Local energies for atoms coupled to cavities on a graph of six sites and 13 bonds

The bonds ⟨ij⟩ are 1–2, 1–3, 1–4, 1–5, 2–4, 2–5, 2–6, 3–4, 3–5, 3–6, 4–5, 4–6, 5–6. N bosonic excitations hop by −Σ t(bᵢ†bⱼ + bⱼ†bᵢ). On sites 1, 2, 3 and 6 a two-level atom holds at most one, at energy δ, and elsewhere a cavity holds any number, at energy 0. Enclose the lowest eigenvalue E₀ for
  (a) N = 4; t = 1; δ = 2
  (b) N = 4; t = 3; δ = −1

Bounds are rounded outwards (lower ones down, upper ones up). Percentages come from the rounded numbers as printed.

(a) Use the symmetric wavefunction ψ of the N positions, labelled by the sites' occupations. A hop from a site with n bosons then carries a factor n. No off-diagonal element is positive, so by Perron–Frobenius some ground state is nonnegative and has every symmetry. Up to the site permutations (1 2 6 3), (1 6) and (4 5), the amplitudes (with their weights) are ψ₁ on 111100 (192), ψ₂ on 111001 (24), ψ₃ on 110200 (96), ψ₄ on 110110 (96), ψ₅ on 100300 (32), ψ₆ on 100210 (96), ψ₇ on 100201 (48), ψ₈ on 100111 (48), ψ₉ on 000400 (2), ψ₁₀ on 000310 (8), ψ₁₁ on 000220 (6). The weight w counts the configurations that share an amplitude, times N!/Π nᵢ!. H is symmetric for the squared norm Σ wψ², and ⟨H⟩ = Σ wψ(Hψ)/Σ wψ². On the amplitudes, H acts as
  (Hψ)₁ = 3ψ₁ − ψ₂ − 2ψ₃ − 2ψ₄ − ψ₇ − ψ₈
  (Hψ)₂ = −8ψ₁ + 8ψ₂
  (Hψ)₃ = −4ψ₁ + 4ψ₃ − 2ψ₄ − 2ψ₅ − 2ψ₆ − 2ψ₇
  (Hψ)₄ = −4ψ₁ − 2ψ₃ + 4ψ₄ − 4ψ₆ − 2ψ₈
  (Hψ)₅ = −6ψ₃ − 3ψ₆ − 3ψ₇ − ψ₉ − ψ₁₀
  (Hψ)₆ = −2ψ₃ − 4ψ₄ − ψ₅ − 2ψ₆ − ψ₇ − 2ψ₈ − ψ₁₀ − ψ₁₁
  (Hψ)₇ = −4ψ₁ − 4ψ₃ − 2ψ₅ − 2ψ₆ + 4ψ₇ − 2ψ₈
  (Hψ)₈ = −4ψ₁ − 4ψ₄ − 4ψ₆ − 2ψ₇ + 4ψ₈
  (Hψ)₉ = −16ψ₅ − 4ψ₁₀
  (Hψ)₁₀ = −4ψ₅ − 12ψ₆ − ψ₉ − 3ψ₁₁
  (Hψ)₁₁ = −16ψ₆ − 4ψ₁₀
The row sums are −4, 0, −8, −8, −14, −14, −10, −10, −20, −20, −20, so E₀ ≥ −20 (Gershgorin).

For any positive ψ, the lowest level is a weighted average of the entry-by-entry ratios Hψ/ψ, as the overlap of ψ with that nonnegative ground state shows. So the least ratio is a lower bound (Barta), while ⟨H⟩ is an upper bound. ψ = (1, 1, 2, 2, 3, 3, 2, 2, 6, 6, 6) gives Hψ = (−10, 0, −16, −16, −39, −39, −20, −20, −72, −72, −72), with ratios −10, 0, −8, −8, −13, −13, −10, −10, −12, −12, −12. The least gives E₀ ≥ −13, and ⟨H⟩ = (−1920 − 3072 − 3072 − 3744 − 11232 − 1920 − 1920 − 864 − 3456 − 2592)/(192 + 24 + 384 + 384 + 288 + 864 + 192 + 192 + 72 + 288 + 216) = −1408/129 ≤ −10.9147.

ψ = (2, 1, 4, 4, 9, 9, 5, 5, 19, 19, 19) gives Hψ = (−21, −8, −46, −46, −104, −104, −50, −50, −220, −220, −220), with ratios of about −10.5, −8, −11.5, −11.5, −11.56, −11.56, −10, −10, −11.58, −11.58, −11.58. The least gives E₀ ≥ −220/19 ≥ −11.5790, and ⟨H⟩ = (−8064 − 192 − 17664 − 17664 − 29952 − 89856 − 12000 − 12000 − 8360 − 33440 − 25080)/(768 + 24 + 1536 + 1536 + 2592 + 7776 + 1200 + 1200 + 722 + 2888 + 2166) ≤ −11.3473.

Hence −11.5790 ≤ E₀ ≤ −11.3473, a gap of 2.0% of the trial energy's depth below the best unsymmetrized configuration (at 0). Numerically (uncertified) E₀ ≈ −11.3719, so the lower bound has 89% of the slack.

(b) Now
  (Hψ)₁ = −12ψ₁ − 3ψ₂ − 6ψ₃ − 6ψ₄ − 3ψ₇ − 3ψ₈
  (Hψ)₂ = −24ψ₁ − 4ψ₂
  (Hψ)₃ = −12ψ₁ − 2ψ₃ − 6ψ₄ − 6ψ₅ − 6ψ₆ − 6ψ₇
  (Hψ)₄ = −12ψ₁ − 6ψ₃ − 2ψ₄ − 12ψ₆ − 6ψ₈
  (Hψ)₅ = −18ψ₃ − 7ψ₅ − 9ψ₆ − 9ψ₇ − 3ψ₉ − 3ψ₁₀
  (Hψ)₆ = −6ψ₃ − 12ψ₄ − 3ψ₅ − 13ψ₆ − 3ψ₇ − 6ψ₈ − 3ψ₁₀ − 3ψ₁₁
  (Hψ)₇ = −12ψ₁ − 12ψ₃ − 6ψ₅ − 6ψ₆ − 2ψ₇ − 6ψ₈
  (Hψ)₈ = −12ψ₁ − 12ψ₄ − 12ψ₆ − 6ψ₇ − 2ψ₈
  (Hψ)₉ = −48ψ₅ − 12ψ₁₀
  (Hψ)₁₀ = −12ψ₅ − 36ψ₆ − 3ψ₉ − 9ψ₁₁
  (Hψ)₁₁ = −48ψ₆ − 12ψ₁₀
The row sums are −33, −28, −38, −38, −49, −49, −44, −44, −60, −60, −60, so E₀ ≥ −60.

ψ = (2, 2, 3, 3, 4, 4, 3, 3, 6, 6, 6) gives Hψ = (−84, −56, −114, −114, −181, −181, −132, −132, −264, −264, −264), with ratios −42, −28, −38, −38, −45.25, −45.25, −44, −44, −44, −44, −44. The least gives E₀ ≥ −181/4 = −45.25, and ⟨H⟩ = (−32256 − 2688 − 32832 − 32832 − 23168 − 69504 − 19008 − 19008 − 3168 − 12672 − 9504)/(768 + 96 + 864 + 864 + 512 + 1536 + 432 + 432 + 72 + 288 + 216) = −802/19 ≤ −42.2105.

ψ = (4, 3, 6, 6, 10, 10, 7, 7, 16, 16, 16) gives Hψ = (−171, −108, −258, −258, −427, −427, −296, −296, −672, −672, −672), with ratios of about −42.75, −36, −43, −43, −42.7, −42.7, −42.29, −42.29, −42, −42, −42. The least gives E₀ ≥ −43, and ⟨H⟩ = (−131328 − 7776 − 148608 − 148608 − 136640 − 409920 − 99456 − 99456 − 21504 − 86016 − 64512)/(3072 + 216 + 3456 + 3456 + 3200 + 9600 + 2352 + 2352 + 512 + 2048 + 1536) ≤ −42.5730.

Hence −43 ≤ E₀ ≤ −42.5730, a gap of 1.1% of the trial energy's depth below the best unsymmetrized configuration (at −4). Numerically E₀ ≈ −42.5834, so the lower bound has 98% of the slack.